The one-dimensional soft-Coulomb model of [He–H–Li–H]³⁺

Four electrons on a continuous line repel by w(r) = 1/√(r² + 1), in atomic units. Fixed nuclei of charges 2, 1, 3 and 1 at x = −3.5, −2, −0.5 and 3.5 attract each with v(x) = −2/√((x + 3.5)² + 1) − 1/√((x + 2)² + 1) − 3/√((x + 0.5)² + 1) − 1/√((x − 3.5)² + 1). E is the lowest singlet, and E′ the lowest triplet. Nuclear repulsion is not included.

Bounds, including those on v, orbital energies and Onsager's cost, are rounded outwards (lower ones down, upper ones up). Gaps and the percentage recovered come from the printed numbers.

Cutting the line at ±11 with Neumann conditions can only lower E, and v ≥ −0.728 outside. With one, two, three or four electrons out there, their repulsion dropped and the rest bounded as below, the energy is at least −9.530 − 0.728 = −10.258, −7.187 − 2 × 0.728 = −8.643, −3.948 − 3 × 0.728 = −6.132 or −4 × 0.728 = −2.912. So a lower bound for |x| < 11 holds on the whole line, up to −10.258.

At the nuclei, v(−3.5) = −2 − 1/√3.25 − 3/√10 − 1/√50 = −3.645, v(−2) = −2/√3.25 − 1 − 3/√3.25 − 1/√31.25 = −3.952, v(−0.5) = −2/√10 − 1/√3.25 − 3 − 1/√17 = −4.430 and v(3.5) = −2/√50 − 1/√31.25 − 3/√17 − 1 = −2.189. Inside the cuts, orbitals 1 to 5 have energies of at least −3.948, −3.331, −2.698, −2.174, −1.865. Dropping w gives E ≥ −2 × 3.948 − 2 × 3.331 = −14.558.

Onsager: w is positive definite, so the four electrons with countercharges 1, 0.9, 1.5 and 0.2 at −3.5, −2, −0.5 and 3.5 have energy ≥ 0, self-terms included. In place of their repulsion, v becomes −1/√((x + 3.5)² + 1) − 0.1/√((x + 2)² + 1) − 1.5/√((x + 0.5)² + 1) − 0.8/√((x − 3.5)² + 1), at a cost of ½(4 + 1² + 0.9² + 1.5² + 0.2²)w(0) + 2.25w(1.5) + 1.5w(3) + 0.3w(4) + 0.18w(5.5) + 0.2w(7) ≤ 5.906. The new levels inside the cuts give E ≥ −2 × 1.697 − 2 × 1.322 − 5.906 = −11.944, recovering 80% of w's effect (about 3.27).

A preliminary trial state gives E ≤ −11.28. Bazley's inequality w ≥ P[P(w + c)⁻¹P]⁻¹P − c holds for any projection P and shift c > 0. If P keeps the orbital products with energy under the cutoff −11.28 + 6c, all others stay at or above −11.28, and a finite matrix gives the bound. Projected singly, the pairs in the orbitals (1,1,2,2), even or odd under exchange, would trade means for harmonic means:
pair | number | ⟨w⟩ | 1/⟨1/(w + 0.1)⟩ − 0.1
(1,1) even | 1 | 0.745 | 0.685
(1,2) odd | 3 | 0.577 − 0.108 ≈ 0.469 | 0.430
(1,2) even | 1 | 0.577 + 0.108 ≈ 0.685 | 0.606
(2,2) even | 1 | 0.615 | 0.508
First order is about −14.558 + 0.745 + 3 × 0.469 + 0.685 + 0.615 ≈ −11.106. The cutoff −10.68 keeps 87 singlets and gives −11.303. The best trial state's main configurations in the first eight orbitals have these uncertified weights.
orbitals | energy | in that matrix's lowest state | in the best trial state
(1,1,2,2) | −2 × 3.948 − 2 × 3.331 = −14.558 | 0.8431 | 0.8394
(1,1,2,4) | −2 × 3.948 − 3.331 − 2.174 = −13.401 | 0.0707 | 0.0729
(1,2,2,3) | −3.948 − 2 × 3.331 − 2.698 = −13.308 | 0.0528 | 0.0529
(1,1,2,3) | −2 × 3.948 − 3.331 − 2.698 = −13.925 | 0.0198 | 0.0197
(1,1,3,3) | −2 × 3.948 − 2 × 2.698 = −13.292 | 0.0058 | 0.0061
(1,1,2,5) | −2 × 3.948 − 3.331 − 1.865 = −13.092 | 0.0033 | 0.0033
(1,2,2,4) | −3.948 − 2 × 3.331 − 2.174 = −12.784 | 0.0011 | 0.0012
all others | – | 0.0034 | 0.0045

Rayleigh–Ritz with walls at ±11 gives upper bounds, and gaps are relative to w's effect, 3.27.
c | cutoff | Neumann states | lower | upper | gap | time
0.1 | −10.68 | 87 | −11.303 | −11.289 | 0.43% | 70 ms
0.3 | −9.48 | 243 | −11.2958 | −11.2911 | 0.14% | 0.12 s
0.7 | −7.08 | 1257 | −11.29263 | −11.29164 | 0.030% | 0.99 s
So −11.29263 ≤ E ≤ −11.29164. The trial state has ⟨Σw⟩ ≈ 3.07 and largest natural occupations 1.994, 1.978, 0.022, 0.005, with 1.23, 0.97, 1.76 and 0.04 electrons nearest to x = −3.5, −2, −0.5 and 3.5.

The same method encloses the other state.
state | bound without w (inside the cuts) | main orbitals and weight | lower | upper | minus E
lowest triplet | −13.925 | (1,1,2,3), 62% | −10.9143 | −10.9123 | [0.37734, 0.38033]

Moving the four nuclei gives:
spacings | nuclear repulsion | that plus E | E′ − E
0.5, 0.5, 3 | 10.4233 | [−3.1661, −3.1642] | [0.3720, 0.3776]
1, 1, 3.5 | 7.6177 | [−4.7829, −4.7801] | [0.3824, 0.3878]
1.5, 1.5, 4 | 5.860203 | [−5.43243, −5.43143] | [0.37734, 0.38033]
2, 2, 4.5 | 4.7278 | [−5.6684, −5.6641] | [0.3066, 0.3154]
3, 3, 5.5 | 3.3943 | [−5.7744, −5.7701] | [0.1338, 0.1455]
The total falls at each step outwards.